Two-sided bounds for a Dirac particle in the Gaussian well

In the continuum in three dimensions (ħ = c = 1, unit mass), the radial Dirac equations are G′ + κG/r = (1 + E − V)F and F′ − κF/r = (1 − E + V)G, with V = −1.4e^(−0.25r²). Bound the lowest level above −1 for κ = −1 (1s1/2) and κ = 1 (2p1/2). Errors are relative to the binding energy 1 − E.

Bounds are rounded outwards (lower ones down, upper ones up). Errors come from the printed numbers.

Eliminating F shows that Q = ∫[(G′ + κG/r)²/(1 + E − V) + (1 − E + V)G²] dr vanishes on an eigenfunction. Its denominator is positive for E > −1, as V ≤ 0. Completing the square with any guess y(r) for −F/G gives Q ≥ ∫(1 + y²)(L − E)G² dr, where L = V + (1 − y² + y′ − 2κy/r)/(1 + y²). So E ≥ inf L. Since Q falls as E rises, any G with Q < 0 at a trial energy under 1 puts a level below it (Talman's minimax). Averages are taken in G². From a simple start, and with coefficients from convex optimization, each step adds the term that does best and can be rounded and proved in interval arithmetic, with near ties going to the shorter formula. A few of the others, picked by rank, are compared with it, using unrounded and uncertified optima. The tables give L at a few radii, the lower bound's error, and the time to round and prove it. Errors are measured from the middle of a validated node count's interval.

Take κ = −1 (1s1/2).
1. With y = 0.4, L = V + (0.84 + 0.8/r)/1.16 ≥ 0.316, tightest at r ≈ 1.1.
2. Adding r e^(−0.2r) removes 79% of the error. That gain would be 92% as large with r/(25 + r²) and 32% with r/√(25 + r²). The constant drops out. With y = 0.37r e^(−0.2r), y′ + 2y/r = 0.074(15 − r)e^(−0.2r) and L ≥ 0.518, tightest at r ≈ 1.0 and 6.4.
A node count gives 0.57101 < E < 0.57102.
step | L(0.3) | L(0.78) | L(1.4) | L(2.3) | L(4) | error | time
1 | 1.654 | 0.406 | 0.359 | 0.651 | 0.871 | 59% | 10 ms
2 | 0.623 | 0.531 | 0.536 | 0.639 | 0.615 | 12% | 50 ms
G = r e^(−0.95r) has ⟨V⟩ ≈ −0.79632 and ⟨0.95²/(1.594 − V)⟩ ≈ 0.38916, whose sum is below −0.406, so E ≤ 0.594 (5.4%). G = r e^(−1.25√(r² + 1)) has ⟨V⟩ ≈ −0.845403 and ⟨(1.25r/√(1 + r²))²/(1.5721 − V)⟩ ≈ 0.417497, whose sum is below −0.4279, so E ≤ 0.5721 (0.25%). The Schrödinger equation gives about 0.6025, rest mass included, which these bounds exclude even without the node count.

Take κ = 1 (2p1/2).
1. With y = −0.94/r + 0.3, y′ − 2y/r = 2.82/r² − 0.6/r and L ≥ 0.779, tightest at r ≈ 1.6.
2. Adding r e^(−2r) removes 68% of the error. That gain would be 67% as large with r/(25 + r²). With y = −0.6/r + 0.27 − 2.5r e^(−2r), y′ − 2y/r = 1.8/r² − 0.54/r + (2.5 + 5r)e^(−2r) and L ≥ 0.858, tightest at r ≈ 0.90 and 2.0.
3. Adding e^(−5r) removes 43% of the error. That gain would be 73% as large with r/(10 + r). With y = −0.57/r + 0.258 − 2.85r e^(−2r) − 3.7e^(−5r), y′ − 2y/r = 1.71/r² − 0.516/r + 2.85(1 + 2r)e^(−2r) + 3.7(2/r + 5)e^(−5r) and L ≥ 0.874, tightest at r ≈ 0.83, 2.1 and ∞.
A node count gives 0.89526 < E < 0.89527.
step | L(0.4) | L(1.1) | L(1.9) | L(3.2) | L(6) | error | time
1 | 1.139 | 0.860 | 0.808 | 0.980 | 0.938 | 111% | 0.1 s
2 | 1.299 | 0.871 | 0.859 | 0.920 | 0.905 | 36% | 0.1 s
3 | 0.908 | 0.889 | 0.877 | 0.924 | 0.911 | 20% | 0.3 s
G = r² e^(−1.1r) has ⟨V⟩ ≈ −0.501109 and ⟨(3/r − 1.1)²/(1.9025 − V)⟩ ≈ 0.403538, whose sum is below −0.0975, so E ≤ 0.9025 (6.9%). G = r² e^(−1.23√(r² + 0.64)) has ⟨V⟩ ≈ −0.524321 and ⟨(3/r − 1.23r/√(0.64 + r²))²/(1.8983 − V)⟩ ≈ 0.422525, whose sum is below −0.1017, so E ≤ 0.8983 (2.9%).

Without the node counts, the best bounds above put E(1) − E(−1) between 0.301 and 0.381.